Bounds on the pair-binding energy of a 2×5 ladder in the attractive Hubbard model

The 10 sites have one orbital each, and the 13 bonds are 1–2–3–4–5, 6–7–8–9–10, 1–6, 2–7, 3–8, 4–9 and 5–10. The Hamiltonian is H = −t Σ hᵢⱼ + U Σ nᵢ↑nᵢ↓, where hᵢⱼ = Σσ (c†ᵢσ cⱼσ + h.c.) hops along a bond. Here t = 1 and U = −8, so energies are in units of t.

E(N) is the lowest energy of this finite lattice model with N electrons and any spin. We bound Δ = E(8) + E(6) − 2E(7).

Bounds are rounded outwards (lower ones down, upper ones up). Differences and percentages come from the printed numbers.

The one-electron levels are ±2.732, ±2, ±1, ±0.732 and 0 (twice), so seven free electrons leave an open shell, with one in the orbital at −0.732. Site by site, the frontier orbital is (0.20, 0.35, 0.41, 0.35, 0.20, −0.20, −0.35, −0.41, −0.35, −0.20) at −0.732.

energy | N = 6 | N = 7 | N = 8 | second difference
free electrons | −11.464 | −12.196 | −12.928 | 0.000
least interaction energy | −24 | −24 | −32 | −8
best determinant found (upper bounds) | −26.204 | −28.053 | −34.657 | −4.755
Lanczos vector (upper bounds) | −27.204 | −29.032 | −35.649 | −4.789

The Lanczos vectors have spins 0, 1/2 and 0. To prove Δ < 0, a lower bound on E(7) must exceed the mean of its neighbours' upper bounds, −31.4265. For each N we minimize ⟨H⟩ over moments for which ⟨A†B⟩ is a positive semidefinite matrix and ⟨A†(Σnᵢ − N)⟩ = 0, averaging over the four permutations of the sites that preserve H, and verify the dual solution in interval arithmetic. For N = 7 every multiplet has a member with total Sᶻ = ½, so that is fixed too. At odd N, operators that lead to an impossible sector are set to annihilate the state. Rung 0 draws A and B from 1, cᵢσ, nᵢ, nᵢ↑nᵢ↓, cᵢ↑cᵢ↓ and the spins Sᵢ, and each later rung adds a family, all together with adjoints, spin-rotated images and i ↔ j.

rung | added | most moments | seconds | E(6) ≥ | E(7) ≥ | E(8) ≥ | Δ ≥ | Δ ≤
0 | – | 183 | 0.2 | −35.465 | −36.197 | −44.929 | −22.330 | 9.541
1 | nᵢ↓cᵢ↑ on the 10 sites | 259 | 0.2 | −28.120 | −31.150 | −36.783 | −6.839 | −0.553
2 | c†ⱼ↓cᵢ↑cᵢ↓ on the 13 bonds | 618 | 0.9 | −27.999 | −30.850 | −36.660 | −6.595 | −1.153
3 | nᵢcⱼ↑ on the 13 bonds | 1209 | 2.7 | −27.508 | −30.037 | −36.044 | −5.488 | −2.779
4 | c†ᵢσ cⱼσ′ and cᵢσ cⱼσ′ on the 13 bonds | 1732 | 4.4 | −27.504 | −30.034 | −36.041 | −5.481 | −2.785
5 | c†ₖ↓cᵢ↑cᵢ↓ on the 14 pairs i, k two bonds apart | 2548 | 13 | −27.386 | −29.906 | −35.916 | −5.238 | −3.041
6 | nᵢcₖ↑ on the 14 pairs i, k two bonds apart | 3400 | 26 | −27.349 | −29.785 | −35.870 | −5.155 | −3.283

Rung 1 is the first to prove Δ < 0, so no chemical potential makes N = 7 the ground state. Moving one electron between two separate copies that hold 7 each lowers their total energy by 3.283 to 5.155. The last brackets on the three energies are 0.145, 0.753 and 0.221 wide, which makes that on Δ 1.872 wide, or 39% of the trial states' |Δ|.

Rung 5 gives these bounds when it is told less about the sector. With only the mean number fixed, it admits an equal mixture of 6 and 8 electrons, so no list of operators could prove Δ < 0.

rung 5 with | E(6) ≥ | E(7) ≥ | E(8) ≥ | Δ ≥ | Δ ≤
no condition on Sᶻ | −27.386 | −31.683 | −35.916 | −5.238 | 0.513
only ⟨Σnᵢ⟩ = N | −27.387 | −31.684 | −35.916 | −5.239 | 0.515

These are some of the last rung's uncertified moments, with the symmetry-averaged trial states' in brackets.

moment | N = 6 | N = 7 | N = 8
⟨n₁⟩ | 0.491 (0.505) | 0.629 (0.549) | 0.772 (0.789)
⟨n₂⟩ | 0.679 (0.648) | 0.725 (0.776) | 0.803 (0.807)
⟨n₃⟩ | 0.659 (0.695) | 0.791 (0.851) | 0.850 (0.809)
Σ⟨nᵢ↑nᵢ↓⟩ | 2.628 (2.645) | 2.720 (2.709) | 3.588 (3.613)

Around other electron numbers, rung 5 gives:

N | E(N) ≥ | E(N) ≤ | Δ ≥ | trial Δ | Δ ≤
3 | −12.120 | −11.906 | – | – | –
4 | −18.586 | −18.501 | 3.697 | 4.461 | 4.631
5 | −21.185 | −20.635 | −4.702 | −4.435 | −3.335
6 | −27.386 | −27.204 | 3.317 | 4.741 | 5.105
7 | −29.906 | −29.032 | −5.238 | −4.789 | −3.041
8 | −35.916 | −35.649 | 3.106 | 4.934 | 5.468
9 | −38.286 | −37.332 | −5.392 | −4.863 | −2.955
10 | −44.140 | −43.878 | 3.184 | 5.092 | 5.616
11 | −46.286 | −45.332 | – | – | –